Delsarte–Yudin bounds for 12 pure states on ℂP⁴ with the Riesz repulsion 1/r⁸

N = 12 pure states of a system with 5 levels act as classical particles. Unit vectors x and y have the distance r = √(1 − |⟨x,y⟩|²). The energy E sums 1/r⁸ over all 66 pairs, and E₀ is its minimum.

Bounds are rounded outwards (lower ones down, upper ones up). Gaps come from the printed bounds.

With t = |⟨x,y⟩|², a pair has f(t) = 1/(1 − t)⁴. The zonal polynomials of ℂP⁴ are P₁ = (5t − 1)/4, P₂ = (21t² − 12t + 1)/10, P₃ = (84t³ − 84t² + 21t − 1)/20, P₄ = (330t⁴ − 480t³ + 216t² − 32t + 1)/35, … By the addition theorem, each structure factor S_k = 1 + (1/6) Σ_pairs P_k(t) is a sum of squares. For h = Σ c_k P_k,
E = 72 c₀ − 6 h(1) + Σ_pairs (f − h) + 6 Σ_(k≥1) c_k S_k,
so E₀ ≥ 72 c₀ − 6 h(1) if h ≤ f and c₁, c₂, … ≥ 0.

Where should h touch f? The uniform moments are ⟨t^j⟩ = 1/5, 1/15, … If S₁ to S_m vanished, a particle's 11 partners would have Σ t^j = 12⟨t^j⟩ − 1 = 7/5, −1/5, … up to j = m. Rule m, the Gauss or Radau quadrature for these sums, puts w partners at each root t of a polynomial. As f's derivatives are nonnegative, its Hermite interpolant there is an h ≤ f. Each has c_k ≥ 0, and proves E₀ ≥ 6 Σ w f. The last column is the rule's own 1 + Σ w P_(m+1)(t), which no real configuration can make negative. All entries are calculated from the unrounded t and w.
m | polynomial | t (w) | f(t) | lower bound | S_(m+1)
1 | 55t − 7 | 0.127 (11) | 1.724 | 113.7705 | 0.79
At m = 2, the rule has a root outside (0, 1). Rule 1 has S₃ = 1.3, S₄ = 0.85, S₅ = 1.0, S₆ = 1.0, S₇ = 0.97, and nothing negative up to k = 12, so by duality those degrees add nothing.

The tangent at t = 0.127 is, to 6 decimals,
h = 1.721643 + 7.888397(t − 0.127)
= 0.719816 + 7.888397t
= 2.297496 + 6.310718 P₁.
Here f − h = (t − 0.127)² f⁽²⁾(ξ)/2 ≥ 0, h(1) = 8.60821 and E₀ ≥ 113.770.

The best of 1000 numerical descents has, numerically, 2 kinds of site (8 + 4). Its pairs lie at t = 0.125 (×6), 0.126 (×32), 0.127 (×24), 0.146 (×4), where f = 1.709, 1.713, 1.718, 1.881 (at the unrounded t). Its verified energy gives 113.7705 ≤ E₀ ≤ 113.8312. Relative to the upper bound, the gap is 0.053% at degree 1.

Of the remaining gap of 0.0607, Σ (f − h) supplies 59.0% (all shares are uncertified, and from unrounded values). Here the trial's pairs are assigned to the relaxed optimum's nearest shell in t:
r | partners, relaxed | partners, trial | share of gap
0.934 | 11.0 | 11 | 59.0%
The S_k supply 41.0%. Forbidding P_k at degree 1 adds the last column to the relative gap. A 0 means zero within the solvers' tolerance.
k | c_k | relaxed S_k | trial S_k | share of gap | loss
1 | 6.32 | 0 | 0.00066 | 41.0% | 42%

No slack term can exceed the gap, so a ground state has every r in [0.9, 0.97] (by interval bounds on the last f − h; the trial's least is 0.924) and S₁ ≤ 0.0607/(6c₁) ≤ 0.0017.